Pairing of 14 active spin-½ fermions in an evenly spaced ladder of 4-fold levels: quasi-spin bounds

The model keeps six levels at ε = 0, 1, 2, 3, 4, 5 (in model units), with room for 2, 2, 2, 2, 2, 2 time-reversed pairs. Of the 14 spin-½ fermions, one in level 1 and one in level 2 stay unpaired (seniority 2), and their fixed energy 1 is left out. With p_j pairs in level j, and S₊ = Σ S_j₊ creating a pair in any state,
H = 2 p₂ + 4 p₃ + 6 p₄ + 8 p₅ + 10 p₆ − G S₊S₋, G = 0.8.
Bound the lowest energy E in this sector.

Bounds are rounded outwards (lower ones down, upper ones up), and the terms that go into them to the safe side. Gaps come from the printed numbers, unless stated otherwise.

Blocking leaves Ω = 1, 1, 2, 2, 2, 2 places for 6 pairs. The levels are quasi-spins 1/2, 1/2, 1, 1, 1, 1, with S_j₊S_j₋ = p_j(Ω_j − p_j + 1). The Fermi sea p = (1, 1, 2, 2, 0, 0) gives E ≤ 22 − 0.8·(1·1 + 1·1 + 2·1 + 2·1) = 17.2. The total quasi-spin is ≤ 5, so its Casimir gives S₊S₋ ≤ 6·5 = 30 and E ≥ 22 − 0.8·30 = −2. The state φ that attains 30 fills each level to 3/5, and has energy (3/5)·58 − 24 ≤ 10.80.

Pair vibrations (RPA). Close the lowest four levels, with six pairs and energy 22. Let b = S_j₋/√Ω_j above and S_j₊/√Ω_j below. Then b†b is at most the number of excitations and [b, b†] ≤ 1, so Bogoliubov's sum of squares for true bosons, if stable, still bounds H from below. Give the bosons the coupling 0.17, and bound the other 0.63 of G by the Casimir. The modes solve
1/z + 1/(z − 2) + 2/(z − 4) + 2/(z − 6) + 2/(8 − z) + 2/(10 − z) = 1/0.17.
At z = 6.79 the left side is at most 0.1473 + 0.2088 + 0.7169 + 2.5317 + 1.6529 + 0.6231 < 1/0.17, so this chemical potential is stable, and the roots below that are ≤ 0.147, 2.156, 4.361 and 6.79. Their shifts from the closed levels give the zero-point energy, so E ≥ 22 − (0.147 − 0) − (2.156 − 2) − (4.361 − 4) − (6.79 − 6) − 0.63·30 ≥ 1.64.

Schur complement. The state φ draws 6 of 10 places without replacement, so its energy variance is (6·4/9)·[436/10 − (58/10)²] ≤ 26.56. Orthogonal to φ the quasi-spin is ≤ 4, so S₊S₋ ≤ 5·4 and H ≥ 22 − 0.8·20 = 6. The lower root of (10.8 − E)(6 − E) = 26.56 gives E ≥ 2.71.

Two-level pieces. Write H as a sum of five pieces, each with one step of the spectrum and a share of G, so that E is at least the sum of their minima. With q pairs above level k, a piece is tridiagonal in q, for two quasi-spins that Perron–Frobenius makes maximal.
k | piece | quasi-spins | q | lowest ≥
1 | 2 q − 0.008 S₊S₋ | 1/2, 9/2 | 5 to 6 | 9.791
2 | 2 q − 0.112 S₊S₋ | 1, 4 | 4 to 6 | 5.301
3 | 2 q − 0.232 S₊S₋ | 2, 3 | 2 to 6 | −0.786
4 | 2 q − 0.256 S₊S₋ | 3, 2 | 0 to 4 | −3.917
5 | 2 q − 0.192 S₊S₋ | 4, 1 | 0 to 2 | −4.254
Piece 1 has diagonal (9.792, 11.808) and off-diagonal −0.008·(√24). Shifted by −9.791, its pivots are 0.00100, 0.48 > 0.
Piece 2 has diagonal (5.536, 7.536, 9.984) and off-diagonal −0.112·(√40, 6). Shifted by −5.301, its pivots are 0.235, 0.0999, 0.16 > 0.
Piece 5 has diagonal (−3.456, −2.224, −0.224) and off-diagonal −0.192·(6, √40). Shifted by 4.254, its pivots are 0.798, 0.367, 0.012 > 0.
Summing all five, E ≥ 6.13.

Barta. No off-diagonal element of H is positive, so E is at least the least local energy Hψ/ψ of any ψ > 0. With the amplitude Π x_j^p_j on each placement of the 6 pairs, Hψ/ψ = Σ 2ε_j p_j − G[6 + (Σ p_j/x_j)(Σ (Ω_j − p_j) x_j)]. For x = 1, 0.854, 0.709, 0.591, 0.431, 0.341, the five lowest of the 61 fillings p and the highest are
(0, 0, 2, 0, 2, 2): 44 − 0.8·(6 + 13.327·3.036) ≥ 6.83
(1, 1, 0, 0, 2, 2): 38 − 0.8·(6 + 12.677·2.6) ≥ 6.83
(1, 1, 2, 0, 2, 0): 26 − 0.8·(6 + 9.633·1.864) ≥ 6.83
(1, 0, 1, 0, 2, 2): 40 − 0.8·(6 + 12.916·2.745) ≥ 6.83
(0, 0, 0, 2, 2, 2): 48 − 0.8·(6 + 13.89·3.272) ≥ 6.84
(0, 0, 2, 2, 2, 0): 36 − 0.8·(6 + 10.846·2.536) ≥ 9.19
So E ≥ 6.83.

The projected BCS state (S₁₊ + 0.83 S₂₊ + 0.67 S₃₊ + 0.52 S₄₊ + 0.39 S₅₊ + 0.3 S₆₊)⁶|blocked⟩/6! has a squared norm of about 0.169, the t⁶ coefficient of (1 + t) (1 + 0.6889 t) (1 + 0.4489 t)² (1 + 0.2704 t)² (1 + 0.1521 t)² (1 + 0.09 t)². It has ⟨p⟩ ≈ 0.873, 0.822, 1.49, 1.25, 0.924, 0.645 and, from unrounded values, Σ 2ε_j⟨p_j⟩ ≤ 28.92169 and ⟨S₊S₋⟩ ≥ 26.50453, so E ≤ 28.92169 − 0.8·26.50453 ≤ 7.7181. Barta's least and greatest local energies Hψ/ψ for a converged ψ > 0 (61 components, 20 ms) give 7.7105 ≤ E ≤ 7.7106, with ⟨p⟩ ≈ 0.873, 0.823, 1.49, 1.24, 0.928, 0.647. That upper bound is a gain of 9.4894 on the sea, of which this projected state misses 0.079%.

The column G = 0.8 gives the gap from each lower bound above to 7.7106, as a share of that gain. The other two use their own gains, and retuned, unrounded bounds.
method | G = 0.2 | G = 0.8 | G = 3.2 | time
Casimir | 1172% | 102% | 18% | <1 ms
bosons | 201% | 64% | 13% | 0.2 s
Schur | 1189% | 53% | 0.73% | <1 ms
two-level pieces | 187% | 17% | 0.90% | 0.2 s
Barta | 124% | 9.3% | 0.44% | 30 ms